Ground state of 5 logarithmic charges on the real line

5 classical unit charges move on the real line, with the pair energy −ln|x − x′|. Each also has the energy U(x) = x²/2, from a harmonic trap. Find the lowest energy E₀, and how close small clusters come to it from below.

Bounds are rounded outwards (lower ones down, upper ones up). Gaps come from the printed bounds.

With the order fixed, every term is convex, so the energy lies above its tangent plane and a stationary point is that sector's minimum. Following Stieltjes, let y = Π(x − x_i). The force on x_i from the other mobile charges is y″/(2y′), and must equal U′ = x. So y″ + (−2x)y′ vanishes at all 5 zeros of y, and is a multiple of y. The leading power fixes the factor as −10.

The operator acts as x ↦ −2x, x³ ↦ −6x³ + 6x, x⁵ ↦ −10x⁵ + 20x³. Matching powers from the top, each coefficient is the one before times −5, −3/4, so y is proportional to the Hermite polynomial 4x⁵ − 20x³ + 15x, with zeros at −2.02, −0.959, 0, 0.959, 2.02.

The energy needs only symmetric functions. The discriminant Π(x_i − x_j)² is 3³·5⁵, while Σx² = 10. So
E₀ = 5 − 1.5 ln 3 − 2.5 ln 5,
which lies between −0.671514 and −0.671513.

Cluster bounds, for comparison. Averaging over all subsets of m charges, E is 20/(m(m − 1)) times the mean energy of a subset in the weaker field tU, with t = (m − 1)/4. The same equation gives a subset's minimum. The last column is the gap per pair, relative to the unit coupling.
m | t | polynomial | best positions | minimum | factor | lower bound | gap
2 | 1/4 | x² − 2 | −1.414, 1.414 | −0.53972 | 10 | −5.398 | 47%
3 | 1/2 | x³ − 3x | −1.732, 0, 1.732 | −0.84107 | 10/3 | −2.804 | 21%
4 | 3/4 | 3x⁴ − 12x² + 4 | −1.906, −0.606, 0.606, 1.906 | −0.89726 | 5/3 | −1.496 | 8.2%